Partition function of an Ising ferromagnet on a random cubic graph

Spins σ = ±1 on sites a to l have H = −ΣJσσ′ over 18 bonds.
J = 1: ag, aj, bh, bi, ch, df, dj, dl, ej, fk, gi, kl
J = 2: ai, gl
J = 3: bc, ce, ef, hk
Bound ln Z at kT = 3.

Bounds are rounded outwards (lower ones down, upper ones up), and the gaps between them come from the printed numbers.

As a trial state, keep only the tree ai, bc, bi, ce, ch, df, ef, ej, gi, gl, hk. Correlations multiply along it, with t₁ = tanh(1/3) = 0.3215, t₂ = tanh(2/3) = 0.5828 and t₃ = tanh(1) = 0.7616, so the other bonds' J⟨σσ⟩ are: ag via i, t₁t₂; aj via ibce, t₁²t₂t₃²; bh via c, t₁t₃; dj via fe, t₁²t₃; dl via fecbig, t₁³t₂t₃³; fk via ech, t₁t₃³; kl via hcbig, t₁³t₂t₃². Gibbs–Bogoliubov adds (t₁t₂ + t₁t₃ + t₁²t₃ + t₁t₃³ + t₁²t₂t₃² + t₁³t₂t₃² + t₁³t₂t₃³)/T to 12 ln 2 + 2 ln cosh(2/3) + 4 ln cosh(1) + 5 ln cosh(1/3), so ln Z ≥ 10.976. Retuning the tree's correlations gives 11.139, with ch moving most, to 0.70.

If a random tree contains each bond with probability ρ, then H is the mean of tree models with couplings J/ρ, and convexity bounds ln Z from above. With the two trees
aj, bc, ce, dj, dl, ef, fk, gi, gl, hk, kl
ag, ai, bh, bi, ce, ch, df, ef, ej, gl, hk
equally likely, ln Z ≤ 12 ln 2 + 7 ln cosh(2/3) + (1/2) ln cosh(4/3) + (1/2) ln cosh(2) + 3 ln cosh(1) ≤ 12.088. Weighting all spanning trees by Π|J| makes ρ = |J| times the effective resistance: it runs from about 0.42 on ch to about 0.82 on hk. The unrounded values give 12.094.

Any n sites can hold Σρ ≤ n − 1, and within that limit the best ρ evens out |J|/ρ. Taking the densest part each time, and then contracting it, gives the bonds among b, c, e, f, h, k, with Σ|J| = 15 for five tree bonds; then the rest, with Σ|J| = 13 for six tree bonds. So ln Z ≤ 12 ln 2 + 5 ln cosh(1) + 6 ln cosh(13/18) ≤ 11.932, whatever the signs.

Splitting Z by the relative signs of some spins merges them into one, which feels the sum of their fields. Each line bounds one branch's ln Z with its own best ρ, after any constant ΣJσσ′/T among the merged spins.
d = k: field 2f + 3h + j + 2l; 11 ln 2 + 5 ln cosh(16/15) + 5 ln cosh(4/5) ≤ 11.506
d = −k: field −3h + j; 11 ln 2 + 4 ln cosh(1) + 6 ln cosh(2/3) ≤ 10.605
d = k = h: field b + c + 2f + j + 2l; 1 + 10 ln 2 + 4 ln cosh(13/12) + 5 ln cosh(4/5) ≤ 11.380
d = k = −h: field −b − c + 2f + j + 2l; −1 + 10 ln 2 + 4 ln cosh(13/12) + 5 ln cosh(4/5) ≤ 9.380
d = −k = h: field b + c + j; −1 + 10 ln 2 + 3 ln cosh(1) + 6 ln cosh(2/3) ≤ 8.478
d = −k = −h: field −b − c + j; 1 + 10 ln 2 + 3 ln cosh(1) + 6 ln cosh(2/3) ≤ 10.478
d = k = h = e: field b + 4c + 5f + 2j + 2l; 1 + 9 ln 2 + ln cosh(5/3) + 2 ln cosh(4/3) + 5 ln cosh(4/5) ≤ 11.116
d = k = h = −e: field b − 2c − f + 2l; 1 + 9 ln 2 + 2 ln cosh(1) + 4 ln cosh(3/4) + 2 ln cosh(1/3) ≤ 9.249
d = k = −h = e: field −b + 2c + 5f + 2j + 2l; −1 + 9 ln 2 + ln cosh(5/3) + 2 ln cosh(1) + 5 ln cosh(4/5) ≤ 8.569
d = k = −h = −e: field −b − 4c − f + 2l; −1 + 9 ln 2 + 2 ln cosh(4/3) + 4 ln cosh(3/4) + 2 ln cosh(1/3) ≤ 7.796
d = −k = h = e: field b + 4c + 3f + 2j; −1 + 9 ln 2 + 2 ln cosh(4/3) + ln cosh(1) + 5 ln cosh(2/3) ≤ 8.125
d = −k = h = −e: field b − 2c − 3f; −1 + 9 ln 2 + 3 ln cosh(1) + 3 ln cosh(2/3) + 2 ln cosh(1/3) ≤ 7.272
d = −k = −h = e: field −b + 2c + 3f + 2j; 1 + 9 ln 2 + 3 ln cosh(1) + 5 ln cosh(2/3) ≤ 9.578
d = −k = −h = −e: field −b − 4c − 3f; 1 + 9 ln 2 + 2 ln cosh(4/3) + ln cosh(1) + 3 ln cosh(2/3) + 2 ln cosh(1/3) ≤ 9.819
The table sums Z over these branches and those of further splits, giving each its own retuned tree for the lower bound. The spins are picked greedily for the upper bound, in an untimed search. Gaps are relative to ln Z − 12 ln 2, which by enumeration is 3.114.
spins merged | ln Z ≥ | ln Z ≤ | gap | time
dk | 11.231 | 11.847 | 20% | 0.1 s
dkh | 11.249 | 11.848 | 19% | 0.2 s
dkhe | 11.324 | 11.720 | 13% | 0.3 s
dkhec | 11.334 | 11.625 | 9.3% | 0.6 s
dkhecf | 11.334 | 11.625 | 9.3% | 1 s
dkhecfb | 11.339 | 11.625 | 9.2% | 2 s
dkhecfbg | 11.397 | 11.538 | 4.5% | 2 s

Of two rings of 3 bonds, none is frustrated; of two rings of 4 bonds, none is frustrated. Enumeration gives the levels −28 (×2), −22 (×4), −20 (×22), −18 (×22), … and ln Z = 11.432. Bethe's choice ρ = 1 gives 11.123, which the bounds already show to be too low. At other temperatures, without branching, ln Z is bounded as follows.
T | tree ≥ | exact | reweighted ≤
12 | 8.48 | 8.51 | 8.57
6 | 9.01 | 9.10 | 9.31
3/2 | 19.42 | 19.47 | 19.78
3/4 | 38.02 | 38.03 | 38.05